A moment hierarchy for spins 1 and 3/2 on a deltoidal hexecontahedron

Sites 1, 3, 5, 7, 9, 11, 13, 15, 17, 19, 21, 23, 25, 27, 29, 31, 33, 35, 37, 39, 41, 43, 45, 47, 49, 51, 53, 55, 57, 59, 61, 62 have spin s = 1; sites 2, 4, 6, 8, 10, 12, 14, 16, 18, 20, 22, 24, 26, 28, 30, 32, 34, 36, 38, 40, 42, 44, 46, 48, 50, 52, 54, 56, 58, 60 have spin s = 3/2. H = Σ J Sᵢ·Sⱼ over 120 bonds:
J = 2 on the path 38–39–…–44, 2–23, 2–41, 4–19, 4–41, 6–19, 6–43, 8–15, 8–43, 10–15, 10–57, 12–15, 12–61, 14–15, 14–29, 15–16, 16–19, 18–19, 18–29, 19–20, 20–23, 22–23, 22–29, 23–24, 23–26, 24–39, 26–35, 28–29, 28–35, 29–30, 30–61, 32–35, 32–61, 34–35, 34–62, 35–36, 36–39, 38–62, 39–50, 41–48, 43–46, 44–57, 46–53, 48–53, 50–53, 52–53, 52–62, 53–54, 54–57, 56–57, 56–62, 57–58, 58–61, 60–61, 60–62
J = 1 on the path 1–2–…–14, the path 24–25–…–28, the path 30–31–…–34, the path 44–45–…–52, 1–24, 1–40, 3–20, 5–42, 7–16, 9–44, 11–58, 13–30, 14–17, 16–17, 17–18, 18–21, 20–21, 21–22, 22–27, 25–36, 28–31, 33–60, 34–37, 36–37, 37–38, 38–51, 40–49, 42–47, 45–54, 52–55, 54–55, 55–56, 56–59, 58–59, 59–60
It has 2.1×10³³ states and 120 site symmetries. Enclose its ground-state energy E₀.

Bounds are rounded outwards (lower ones down, upper ones up). Gaps and percentages come from the printed bounds.

Luttinger–Tisza. As a matrix, J + diag(μ) ⪰ 0 for μ = 4.11 on {1,3,5,7,9,11,13,17,21,25,27,31,33,37,45,47,49,51,55,59}, 4.39 on {2,4,6,8,10,12,14,16,18,20,22,24,26,28,30,32,34,36,38,40,42,44,46,48,50,52,54,56,58,60} and 13.7 on {15,19,23,29,35,39,41,43,53,57,61,62}. Then H + ½Σ μSᵢ² is a sum of squares, and E₀ ≥ −½Σ μ s(s+1) = −½(20×4.11×2 + 30×4.39×3.75 + 12×13.7×2) ≥ −493.54. With s² instead, unentangled states have ⟨H⟩ ≥ −271.47.

Or split H into solvable pieces and their symmetry images, and add up the minima. S(A) sums the spins on the sites A:
  2 S₁₅·S(8,10,12,14,16) ≥ −2×1×(15/2 + 1) = −17 [12 images]
  S₁·S(2,24,40) ≥ −1×(9/2 + 1) = −5.5 [20 images]
So E₀ ≥ −12×17 − 20×5.5 = −314. Luttinger–Tisza's optimum would make 2 S₁₅·S(8,10,12,14,16) ≈ −27, below its minimum.

Matrix-product states of spin 13 keeping 10, 30, 100 and 300 multiplets (420 s) certify E₀ ≤ −292.10, −297.59, −300.71 and −301.91. From below, minimize ⟨H⟩ over moments that obey ⟨O†O⟩ ≥ 0 for O in a growing span of operators, and two commutator conditions that any ground state meets. Quadratics are Sᵢ·Sⱼ, Sᵢ×Sⱼ and the symmetric traceless tensors SᵢᵃSⱼᵇ (also with i = j). Gaps are relative to the best trial energy, −301.91:
  the identity and the 62 spins, which is Luttinger–Tisza with the best μ (32 moments, <0.1 s): E₀ ≥ −492.96, gap 63%
  + quadratics on the 120 bonds (355 moments, 0.8 s): E₀ ≥ −311.82, gap 3.3%
  + quadratics on 360 pairs within distance 2 (1937 moments, 12 s): E₀ ≥ −304.82, gap 0.96%
  + ⟨[H, Sᵢ·Sⱼ×Sₖ]⟩ = 0 on connected sites (1937 moments, 12 s): no gain at this precision
  + ⟨[O†, [H, O]]⟩ ≥ 0 on bonds (1937 moments, 18 s): no gain at this precision
So −4.917 ≤ E₀/62 ≤ −4.869. Entanglement gains at least −271.47 + 301.91 = 30.44, and the enclosure's width, 2.91, is 9.6% of that.

The quadratics gain 188.14 in reaching −304.82. That bound falls to −323.05 (10% of the gain lost) without Sᵢ·Sⱼ, falls to −392.85 (47% of the gain lost) without Sᵢ×Sⱼ and barely changes without the tensors.

Uncertified mean ⟨Sᵢ·Sⱼ⟩ in the last relaxation (trial state in brackets), for 660 of the 1891 pairs:
  distance 1: −1.76 (−1.73) on 60 pairs like 1–2, −1.66 (−1.65) on 60 pairs like 2–23
  distance 2: 0.91 (0.92) on 30 pairs like 1–3, 0.93 (0.93) on 60 pairs like 1–23, 2.15 (2.14) on 60 pairs like 2–4, 2.07 (2.07) on 60 pairs like 2–22, 0.85 (0.86) on 30 pairs like 15–19
  distance 3: −1.37 (−1.37) on 120 pairs like 1–4
  distance 4: 0.88 (0.87) on 60 pairs like 1–5
  distance 5: −1.32 (−1.31) on 120 pairs like 1–6
The pieces' gap of 4.0% arises as the trial state's unrounded correlations give 2 S₁₅·S(8,10,12,14,16) ≈ −16.50 against −17 and S₁·S(2,24,40) ≈ −5.20 against −5.5.

With ⟨H⟩ at most the trial energy, quadratics and commutators certify that in any ground state ⟨Sᵢ·Sⱼ⟩, averaged over the 60 pairs like 2–23, is in [−1.68, −1.61], below the unentangled limit −1.5. Likewise 130.8 ≤ S(S+1) ≤ 253.7, so the total spin is between 11 and 15. As no loop is frustrated, Lieb–Mattis does better, and gives exactly 13.